Frustrating spins 1 on a 6-site fragment of the face-centred cubic lattice

All 6 sites have spin s = 1. H = Σ J Sᵢ·Sⱼ over 10 bonds:
J = 1 on 1–3, 2–3, 2–5, 3–6, 4–5, 5–6
J = x on 1–2, 2–4, 2–6, 3–5
As x rises from 0, bound the first point x* at which the ground state's total spin changes.

Bounds are rounded outwards (lower ones down, upper ones up), and the intercepts and slopes of the states' lines are rounded up. Percentages come from the printed bounds.

Write H = A + xB. For x ≤ 0, Lieb–Mattis applies to the sublattices {1,2,4,6} and {3,5}, of spins 4×1 = 4 and 2×1 = 2, so S = 2. Let E be the lowest energy with S = 2, and F that of the other 6 sectors. Certified diagonalization (<0.1 s) gives, at x = 0:
S | multiplets | energy ≥ | slope ⟨B⟩ ≤
0 | 15 | −6.395 | 1.597
1 | 36 | −7.185 | 2.637
2 | 40 | −7.884 | 3.752
3 | 29 | −5.610 | 3.786
4 | 15 | −2.584 | 3.796
5 | 5 | 1.267 | 3.867
The one sector left out has energy ≥ 5.999.

Split B into solvable pieces, with S(…) summing spins:
  S₂·S(1,4,6) ≥ −1×(3 + 1) = −4
  S₃·S₅ ≥ −1×(1 + 1) = −2
So B ≥ −4 − 2 = −6. By Weyl, F ≥ −7.185 − 6x while E's state at x = 0 gives E ≤ −7.883 + 3.752x, so x* ≥ 0.698/9.752 ≥ 0.0715.

E and F are concave, so they lie above their chords and below their states' lines ⟨A⟩ + x⟨B⟩. The spin holds while one of E's lines is under F's chords, and has changed once one of F's lines is under E's chords. A coarse scan first finds the spin changed at x = 0.5, so start there.
x = 0.5: E ≥ −6.078 with line −7.767 + 3.379x, and F ≥ −6.246 (S = 1) with line −6.06 − 0.369x.
  −7.767 + 3.379x minus F's chord is −0.582 at 0 and 0.1685 at 0.5, so x* ≥ 0.5×0.582/0.7505 ≥ 0.387.
  −6.06 − 0.369x minus E's chord is 1.824 at 0 and −0.1665 at 0.5, so x* ≤ 0.5×1.824/1.9905 ≤ 0.459.
x = 0.42: E ≥ −6.353 with line −7.817 + 3.488x, and F ≥ −6.221 (S = 1) with line −6.115 − 0.249x.
  [0, 0.42] is safe: at worst, at 0.42, −6.352 < −6.221.
  −7.817 + 3.488x minus F's chord is −0.13104 at 0.42 and 0.173 at 0.5, so x* ≥ 0.42 + 0.08×0.13104/0.30404 ≥ 0.4544.
  −6.115 − 0.249x minus E's chord is 0.13342 at 0.42 and −0.1615 at 0.5, so x* ≤ 0.42 + 0.08×0.13342/0.29492 ≤ 0.4562.
x = 0.457: E ≥ −6.2246 with line −7.7975 + 3.4419x, and F ≥ −6.2305 (S = 1) with line −6.0902 − 0.3068x.
  −7.7975 + 3.4419x minus F's chord is −0.130902 at 0.42 and 0.0059483 at 0.457, so x* ≥ 0.42 + 0.037×0.130902/0.1368503 ≥ 0.4553.
  −6.0902 − 0.3068x minus E's chord is 0.133944 at 0.42 and −0.0058076 at 0.457, so x* ≤ 0.42 + 0.037×0.133944/0.1397516 ≤ 0.4555.

So 0.4553 ≤ x* ≤ 0.4555. The width is 0.044% of the lower end, and Weyl's bound reached 16% of that end. To first order in x, S = 1 would cross at (−7.185 + 7.884)/(3.752 − 2.637) ≈ 0.627. Classical spins start to cant near 0.423. Further diagonalization finds a ground state with S = 1 at x = 0.457, 0.5, 1, 1.5 and 2; S = 2 at x = 3, 5 and 10.